Frustrating spins 1/2 on a polyhedron of 10 triangles and 4 quadrilaterals

All 11 sites have spin s = 1/2. H = Σ J Sᵢ·Sⱼ over 23 bonds:
J = 1 on 1–5, 2–3, 2–5, 3–4, 3–7, 3–11, 4–5, 5–6, 5–10, 6–9, 7–9, 8–9, 9–10, 9–11
J = x on 1–2, 1–4, 2–6, 4–10, 6–7, 6–10, 7–8, 8–11, 10–11
As x rises from 0, bound the first point x* at which the ground state's total spin changes.

Bounds are rounded outwards (lower ones down, upper ones up), and the intercepts and slopes of the states' lines are rounded up. Percentages come from the printed bounds.

Write H = A + xB. For x ≤ 0, Lieb–Mattis applies to the sublattices {1,2,4,6,7,8,10,11} and {3,5,9}, of spins 8×1/2 = 4 and 3×1/2 = 3/2, so S = 5/2. Let E be the lowest energy with S = 5/2, and F that of the other 5 sectors. Certified diagonalization (<0.1 s) gives, at x = 0:
S | multiplets | energy ≥ | slope ⟨B⟩ ≤
1/2 | 132 | −3.991 | 0.387
3/2 | 165 | −4.513 | 1.455
5/2 | 110 | −4.891 | 2.083
7/2 | 44 | −2.735 | 2.172
9/2 | 10 | 0.167 | 2.229
11/2 | 1 | 3.499 | 2.251

Split B into solvable pieces, with S(…) summing spins:
  0.5 S₆·S(2,7,10) ≥ −0.5×(1/2)×(3/2 + 1) = −0.625; likewise S₁₀·S(4,6,11)
  0.5 S₁·S(2,4) ≥ −0.5×(1/2)×(1 + 1) = −0.5; likewise S₈·S(7,11)
  0.5 S₂·S(1,6) ≥ −0.5×(1/2)×(1 + 1) = −0.5; likewise S₄·S(1,10), S₇·S(6,8) and S₁₁·S(8,10)
Pairs in several pieces get their full J: 2×0.5 = 1 on 1–2, 2–6, 6–10 (and pairs equivalent by symmetry). So B ≥ −2×0.625 − 2×0.5 − 4×0.5 = −4.25. By Weyl, F ≥ −4.513 − 4.25x while E's state at x = 0 gives E ≤ −4.89 + 2.083x, so x* ≥ 0.377/6.333 ≥ 0.0595.

E and F are concave, so they lie above their chords and below their states' lines ⟨A⟩ + x⟨B⟩. The spin holds while one of E's lines is under F's chords, and has changed once one of F's lines is under E's chords. A coarse scan first finds the spin changed at x = 0.5, so start there.
x = 0.5: E ≥ −3.881 with line −4.848 + 1.937x, and F ≥ −4.504 (S = 1/2) with line −3.612 − 1.783x.
  −4.89 + 2.083x minus F's chord is −0.377 at 0 and 0.6555 at 0.5, so x* ≥ 0.5×0.377/1.0325 ≥ 0.18.
  −3.612 − 1.783x minus E's chord is 1.279 at 0 and −0.6225 at 0.5, so x* ≤ 0.5×1.279/1.9015 ≤ 0.34.
x = 0.3: E ≥ −4.276 with line −4.879 + 2.013x, and F ≥ −4.278 (S = 3/2) with line −4.289 + 0.041x.
  −4.879 + 2.013x minus F's chord is −0.366 at 0 and 0.0029 at 0.3, so x* ≥ 0.3×0.366/0.3689 ≥ 0.2976.
  −4.289 + 0.041x minus E's chord is 0.602 at 0 and −0.0007 at 0.3, so x* ≤ 0.3×0.602/0.6027 ≤ 0.2997.
x = 0.299: E ≥ −4.2778 with line −4.8794 + 2.0124x, and F ≥ −4.2778 (S = 3/2) with line −4.2901 + 0.0415x.
  −4.8794 + 2.0124x minus F's chord is −0.3664 at 0 and 0.0001076 at 0.299, so x* ≥ 0.299×0.3664/0.3665076 ≥ 0.2989.
  −4.2901 + 0.0415x minus E's chord is 0.0001085 at 0.299 and −0.00165 at 0.3, so x* ≤ 0.299 + 0.001×0.0001085/0.0017585 ≤ 0.2991.

So 0.2989 ≤ x* ≤ 0.2991. The width is 0.067% of the lower end, and Weyl's bound reached 20% of that end. To first order in x, S = 1/2 would cross at (−3.991 + 4.891)/(2.083 − 0.387) ≈ 0.531. Classical spins start to cant near 0.276. Further diagonalization finds a ground state with S = 3/2 at x = 0.3; S = 1/2 at x = 0.5, 1, 1.5, 2, 3, 5 and 10.